Boundary terms in a cluster bound for the periodic Anderson model on the square lattice with diagonal bonds at n = 5/2

Spin-½ electrons move on an infinite two-dimensional lattice. Each site i also has a second orbital, labelled i′. The bond vectors, in the lattice basis, are of two types:
  α (sides): (1,0), (0,1), with t = 1
  β (diagonals): (1,1), (1,−1), with t = −0.2
Each site has eight bonds.

  H = −Σ_bonds t T_ij + Σ_sites [U₂ d_i′ + ε′ n_i′ − v T_ii′],

with T_ij = Σ_σ (c†_iσ c_jσ + h.c.), n_i = n_i↑ + n_i↓ and d_i = n_i↑ n_i↓. Here U₂ = 6, ε′ = −3 and v = 0.5. There are n = 5/2 electrons per site, and e is the ground-state energy per site.

Take the cluster 00 01 10, with sites numbered 1 to 3 in that order. Sites are named by position, so 10 is the site at (1,0). Which equalities between the means of equivalent operators raise its lower bound on e most, starting from equal weights?

Bounds are rounded outwards (lower ones down, upper ones up). Gaps and percentages come from the printed numbers.

Averaging a ground state over the lattice's symmetries keeps its energy and gives equivalent terms equal means. So if a cluster operator h has the same total coefficient, for each type of term, as one cell of H − μ Σ (n_i + n_i′), then e − 2.5μ = ⟨h⟩, which is at least the lowest level λ of h over all sectors of particle number and Sᶻ. Each bound has its own best μ, and a cluster's means refer to a mixture of the lowest states of h with the right density. The cluster has the bonds α 12 13, β 23. Equal weights give
  h = −(1/6)(T_11′ + T_22′ + T_33′) − (T_12 + T_13) + 0.4 T_23 + 2(d_1′ + d_2′ + d_3′) − (n_1′ + n_2′ + n_3′) − μ[(1/3)(n_1 + n_1′ + n_2 + n_2′ + n_3 + n_3′)],
and e ≥ −5.8254 at μ ≈ 2.85. The largest sector has 400 states. Some of the means that should agree are (uncertified)
  d_1′ 0.220, d_2′ 0.131;
  n_1′ 1.219, n_2′ 1.130;
  n_1 1.154, n_2 1.434.

Upper bounds come from trial states. Uncorrelated sites, filled at random so as to minimize just the on-site terms, have energy about −3.1920. A Hartree–Fock state in a doubled cell (local spins up to 0.49 per orbital, hardly any net spin) gives e ≤ −4.5324. Separate strips holding 5/8 of the bonds, in matrix-product states of bond dimension 50, give e ≤ −4.3288. A gap is the distance from a lower bound to −4.5324, relative to the energy −3.1920 + 4.5324 = 1.3404 gained over the uncorrelated sites.

If operators F and G are equivalent in the lattice, a multiple of F − G may be added to h, and the best one forces ⟨F⟩ = ⟨G⟩. Below, operators are averaged over the permutations generated by (2 3). We write X_ij = Σ_σ (c†_iσ c_jσ + h.c.) n_i,−σ. For the five types of operator whose means disagree most, among simple ones on up to three orbitals, imposing just the most violated relation gives
  n_1′ n_2 − n_1 n_2′, with mean 0.444: e ≥ −5.8181;
  n_1′ n_2 n_2′ − n_1 n_1′ n_2′, with mean 0.376: e ≥ −5.7795;
  n_2 − n_1, with mean 0.280: e ≥ −5.7723;
  n_1′ d_2 − n_2′ d_1, with mean 0.250: e ≥ −5.8053;
  n_2 n_2′ − n_1 n_1′, with mean 0.211: e ≥ −5.8239.
Each step below makes such trials and keeps the best, reoptimizing all coefficients. An arrow is a translation, and ~ another symmetry.
step | F | G | their sites | ⟨F⟩, ⟨G⟩ before | both after | lower bound | its rise as a share of the starting gap
1 | n_2 | n_1 | 01 → 00 | 1.434, 1.154 | 1.340 | −5.7723 | 4.1%
2 | n_1′ T_22′ | n_2′ T_11′ | 00 01 ~ 01 00 | 0.343, 0.265 | 0.312 | −5.7707 | 0.1%
3 | n_1 n_1′ n_2 | n_1 n_2 n_2′ | 00 01 ~ 00 01 | 1.867, 1.796 | 1.819 | −5.7706 | 0.01%
4 | X_2′2 | X_1′1 | 01 → 00 | 0.243, 0.224 | 0.234 | −5.7700 | 0.05%

Steps 2, 3 and 4 bring in operators that h did not contain. Rounded to three decimals, the final certificate, at μ = 2.842, adds to h
  0.399(n_2 − n_1) + 0.007(n_1′ T_22′ − n_2′ T_11′) + 0.014(n_1 n_1′ n_2 − n_1 n_2 n_2′) + 0.058(X_2′2 − X_1′1).
With 0, 1, 2, … electrons the lowest levels are about 0.00, −2.41, −4.81, −6.79, −8.73, −10.60, −11.78, −12.875, −12.875, −12.826, −12.77, −12.07, −11.37. The proved minimum gives e ≥ −12.8750 + 2.842 × 2.5 = −5.7700.

Optimizing the weights of H's terms imposes 4 relations and gives −5.7700. Whole families (on any orbitals, primed or not), with S_i the spin at i, P_ij = c†_i↑ c†_i↓ c_j↓ c_j↑ + h.c., Y_ij = Σ_σ (c†_iσ c_jσ + h.c.)(n_i,−σ − n_j,−σ)², S_ij = ½ c†_i σ c_j + h.c. (σ being the Pauli matrices) and R_kij = c†_k↑ c†_k↓ (c_i↓ c_j↑ + c_j↓ c_i↑) + h.c., add to that:
family | more relations | lower bound | share of that gap closed
+ the families on up to two orbitals together | 24 | −5.7699 | 0.01%
+ the families on up to three orbitals together | 62 | −5.7691 | 0.1%
The families S_k·S_ij, n_k S_i·S_j, n_k T_ij, d_k T_ij, d_k S_i·S_j, R_kij, n_i n_j, S_i·S_j, n_i d_j, d_i d_j, n_k n_i n_j, T_ij, X_ij, Y_ij, d_i and P_ij, with 62 relations in all, gain next to nothing alone and have no row. The last row took 2 s from a warm start, and the four chosen relations reach 98% of its gain over their starting point.

The gap 1.2367 of the best bound splits among the terms of H by the difference of their uncertified means:
term | coefficient per site | mean in the bound | in the best trial state | part of the gap
d_i′ | 6 | 0.159 | 0.016 | −0.858
n_i′ | −3 | 1.158 | 1.014 | 0.432
T_ii′ | −0.5 | 0.268 | 0.254 | 0.007
T_ij on α bonds | −2 | 1.299 | 0.653 | 1.292
T_ij on β bonds | 0.4 | −1.295 | −0.385 | 0.364

Result: −5.7691 ≤ e ≤ −4.5324, a gap of 92%. The lower bound comes from adding the families on up to three orbitals together, by a separate certificate that is not shown.